Stability against breakup of charges (−2, +5, −1, −2) of masses (10, 5, 1, 1)

Four point charges move in continuous three-dimensional space, with H = Σ pᵢ²/2mᵢ + Σᵢ<ⱼ qᵢqⱼ/rᵢⱼ and ħ = 1. Particles 1 to 4 have charges −2, +5, −1, −2 and masses 10, 5, 1, 1. E is the bottom of the spectrum, at zero total momentum. Labels such as 12 name groups of particles. Is there a bound state, and by how much?

All bounds are rounded outwards (lower ones down, upper ones up). Percentages come from the printed numbers and, except the first trial function's, are rounded down.

By the HVZ theorem the continuum starts at the lowest breakup into two fragments. A trial energy proves binding only against lower bounds on those. A fragment with no attraction counts as 0, and a pair with attraction −g/r and ν = 1/mᵢ + 1/mⱼ has −g²/(2ν). Triples are bounded below by a verified local energy (Barta) or by their pairs. Upper bounds come from Gaussians or from their own breakups. Rounded outwards:
12: g = 10, ν = 0.3, energy [−166.667, −166.666]
23: g = 5, ν = 1.2, energy [−10.417, −10.416]
24: g = 10, ν = 1.2, energy [−41.667, −41.666]
123: [−171.139, −170.866], at least 2.5% below its pair 12
124: [−183.933, −183.608], at least 10% below its pair 12
234: [−46.188, −46.107], at least 10% below its pair 24

The breakups are:
fragments | their charges | energy
124 + 3 | +1, −1 | [−183.933, −183.608]
123 + 4 | +2, −2 | [−171.139, −170.866]
12 + 34 | +3, −3 | [−166.667, −166.666]
234 + 1 | +2, −2 | [−46.188, −46.107]
13 + 24 | −3, +3 | [−41.667, −41.666]
14 + 23 | −4, +4 | [−10.417, −10.416]
134 + 2 | −5, +5 | 0
The lowest is 124 + 3. If the lowest breakup has oppositely charged fragments, their 1/r tail binds them. Here every breakup is of that type. So the system is bound whatever a trial function gives.

A first trial function is exp(−Σ aᵢⱼrᵢⱼ²), with a₁₂ = 310, a₂₃ = 0.24, a₂₄ = 7.4 and the rest zero. Its kinetic energy is (3/2)Σaν ≈ (3/2)(310 × 0.3 + 0.24 × 1.2 + 7.4 × 1.2) ≈ 153.3. Each ⟨1/r⟩ is √(8/(πΩ)), where Ω is the pair's resistance in a network of conductances aᵢⱼ: Ω₁₂ = 0.003226, Ω₁₃ = 4.170, Ω₁₄ = 0.1384, Ω₂₃ = 4.167, Ω₂₄ = 0.1351, Ω₃₄ = 4.302. The potential energy is −10 × 28.10 + 2 × 0.7815 + 4 × 4.289 − 5 × 0.7817 − 10 × 4.342 + 2 × 0.7694 ≈ −308.1. The total, about −154.8, is 16% short of −183.933.

Sums of such Gaussians, with every aᵢⱼ locally optimized as a random search adds terms, under a growing cap on their widths, give in ball arithmetic the upper bounds U. Margins are relative, and rounded down.
Gaussians | U | margin below −183.933 | below −183.608 (no proof) | seconds
1 | −156.0 | −15.2% | −15.1% | 0.02
3 | −180.1 | −2.09% | −1.92% | 0.09
8 | −183.5 | −0.236% | −0.0589% | 0.4
20 | −184.046 | 0.0614% | 0.238% | 1.2
60 | −184.206 | 0.148% | 0.325% | 2.7
200 | −184.222 | 0.157% | 0.334% | 10

U first passes −183.933 with 20 Gaussians. The system is bound, by at least 0.289. A separate splitting of H into triples gives E ≥ −184.76, so the binding energy is at most 1.16.

In the last trial state (⟨1/r⟩ is rounded so as to raise the energy, and ⟨r⟩ is uncertified):
pairs | qᵢqⱼ | ⟨1/r⟩ | ⟨r⟩ | ⟨r⟩ of the pair alone
12 | −10 | 33.270 | 0.0451 | 0.0450
13 | +2 | 1.2926 | 1.24 | –
14 | +4 | 5.4114 | 0.272 | –
23 | −5 | 1.2948 | 1.24 | 0.360
24 | −10 | 5.5809 | 0.271 | 0.180
34 | +2 | 1.1577 | 1.29 | –